Cutting zethrene into fragments: lower bounds in the Hubbard model

The molecule is C₂₄H₁₄, with the SMILES c1cc2cccc3c4cc5cccc6cccc(c4cc(c1)c23)c65. Its 24 carbons, numbered in that order, have one π orbital each, and the 29 bonds are 1–2–…–22, 1–22, 3–23, 7–23, 8–19, 10–24, 14–24, 18–24 and 21–23. The Hamiltonian is H = −t Σ hᵢⱼ + U Σ nᵢ↑nᵢ↓, where hᵢⱼ = Σσ (c†ᵢσ cⱼσ + h.c.) hops along a bond. Here t = 1 and U = 12, so energies are in units of t.

We bound E₀, the lowest energy of this finite lattice model with 24 π electrons, using interacting pieces of at most six atoms.

Bounds are rounded outwards (lower ones down, upper ones up). Gaps and percentages come from the printed numbers.

From above, the best determinant found, which breaks spin symmetry with |n↑ − n↓| up to 0.97, gives −4.783 and a matrix-product state of bond dimension 300 gives E₀ ≤ −6.174, with a hopping energy of −12.1. For a lower bound, put xᵢ = nᵢ − 1 and qᵢ = xᵢ²/2. Since Σxᵢ = 0, the on-site terms equal 12Σqᵢ. If H is cut into pieces, E₀ is at least the sum of their lowest eigenvalues, each taken over all electron numbers N and spins S (Anderson's bound).

Start with the bonds. Each term is shared equally among those of the 29 pieces that contain it. Like pieces share a row.

piece | how many | N, S | energy ≥
−h₁₂ + 6(q₁ + q₂) | 8 | 2, 0 | −0.60556
−h₂₃ + 6q₂ + 4q₃ | 12 | 2, 0 | −0.70157
−h₃,₂₃ + 4(q₃ + q₂₃) | 9 | 2, 0 | −0.82843

So E₀ ≥ −8×0.60556 − 12×0.70157 − 9×0.82843 = −20.71919. The pieces' ground states disagree: ⟨q₃⟩ is 0.055 in {2, 3} but 0.073 in {3, 23} (the symmetry-averaged trial state has 0.024). Moving a little of a term to the piece where it contributes the higher energy raises the sum.

The next table tunes the shares, then adds a free-electron piece that spans the whole graph (its minimum is −Σ|one-electron levels|), and then lets overlapping pieces trade terms Sᵢ·Sⱼ, xᵢxⱼ and longer hops that cancel in the sum.

pieces | how many | atoms in each | equal | tuned | free piece | trades | gap/hopping energy | seconds
bonds | 29 | 2 | −20.72 | −20.46 | −19.98 | −19.98 | 114% | 0.5
stars (an atom and its neighbours) | 24 | 3–4 | −10.96 | −7.90 | −7.90 | −7.75 | 13% | 1.9
connected triples | 44 | 3 | −12.35 | −9.80 | −9.80 | −9.77 | 30% | 6.4
hexagons | 6 | 6 | −8.53 | −8.42 | −8.42 | −8.41 | 18% | 6.9
connected sets of four | 78 | 4 | −11.87 | −7.58 | −7.58 | −7.27 | 9.1% | 42
bonds with all their neighbours | 29 | 4–6 | −10.18 | −7.11 | −7.11 | −6.88 | 5.8% | 34

For the bonds with all their neighbours, the three steps remove 77%, 0% and 6% of the equal shares' gap. The stars end above the hexagons, although the latter have up to six atoms.

Here is a whole certificate on the stars, with the shares from the column “tuned” rounded. Copies are images under the twofold symmetry of H. A piece's slack is its mean in the symmetry-averaged trial state less its bound.

piece | copies | N, S | energy ≥ | slack
−0.45h₁₂ − 0.4h₂₃ + 1.1q₁ + 9.5q₂ − 0.05q₃ | 2 | 3, 1/2 | −0.228 | 0.045
−0.55(h₁₂ + h₁,₂₂) + 9.8q₁ + 0.85q₂ + 1.1q₂₂ | 2 | 3, 1/2 | −0.345 | 0.060
−0.45h₁,₂₂ − 0.4h₂₁,₂₂ + 1.1q₁ − 0.05q₂₁ + 9.3q₂₂ | 2 | 3, 1/2 | −0.233 | 0.047
−0.6(h₂₃ + h₃₄) − 0.5h₃,₂₃ + 1.65q₂ + 11.5q₃ + 1.6q₄ − 0.1q₂₃ | 2 | 3, 1/2 or 5, 1/2 | −0.449 | 0.104
−0.4h₃₄ − 0.45h₄₅ − 0.05q₃ + 9.3q₄ + 1.15q₅ | 2 | 3, 1/2 | −0.232 | 0.045
−0.5(h₃,₂₃ + h₇,₂₃ + h₂₁,₂₃) + 0.6(q₃ + q₇) + 0.45q₂₁ + 11.35q₂₃ | 2 | 4, 1 | −0.381 | 0.106
−0.55h₄₅ − 0.5h₅₆ + 1.1q₄ + 9.65q₅ + 0.65q₆ | 2 | 3, 1/2 | −0.324 | 0.055
−0.5h₅₆ − 0.45h₆₇ + 1.2q₅ + 9.7q₆ − 0.05q₇ | 2 | 3, 1/2 | −0.278 | 0.056
−0.55h₆₇ − 0.45h₇₈ − 0.5h₇,₂₃ + 1.65q₆ + 10.8q₇ − 0.05q₈ + 0.85q₂₃ | 2 | 4, 1 | −0.379 | 0.092
−0.55h₇₈ − 0.65h₈₉ − 0.5h₈,₁₉ + 0.65q₇ + 11.4q₈ + 2.15q₉ + 0.1q₁₉ | 2 | 4, 1 | −0.456 | 0.108
−0.35(h₈₉ + h₉,₁₀) + 0.55q₈ + 7.7q₉ + 0.05q₁₀ | 2 | 3, 1/2 | −0.199 | 0.050
−0.65h₉,₁₀ − 0.6h₁₀,₁₁ − 0.5h₁₀,₂₄ + 2.15q₉ + 11.55q₁₀ + 1.6q₁₁ − 0.1q₂₄ | 2 | 3, 1/2 or 5, 1/2 | −0.465 | 0.113

So E₀ ≥ −2×0.228 − 2×0.345 − 2×0.233 − 2×0.449 − 2×0.232 − 2×0.381 − 2×0.324 − 2×0.278 − 2×0.379 − 2×0.456 − 2×0.199 − 2×0.465 = −7.938. The slacks of all copies add up to 1.762, which is this certificate's gap up to rounding, and 13% of that lies in the piece on {9, 10, 11, 24} and its image. The best entry in the table of all the cuts gives −6.88 ≤ E₀ ≤ −6.174.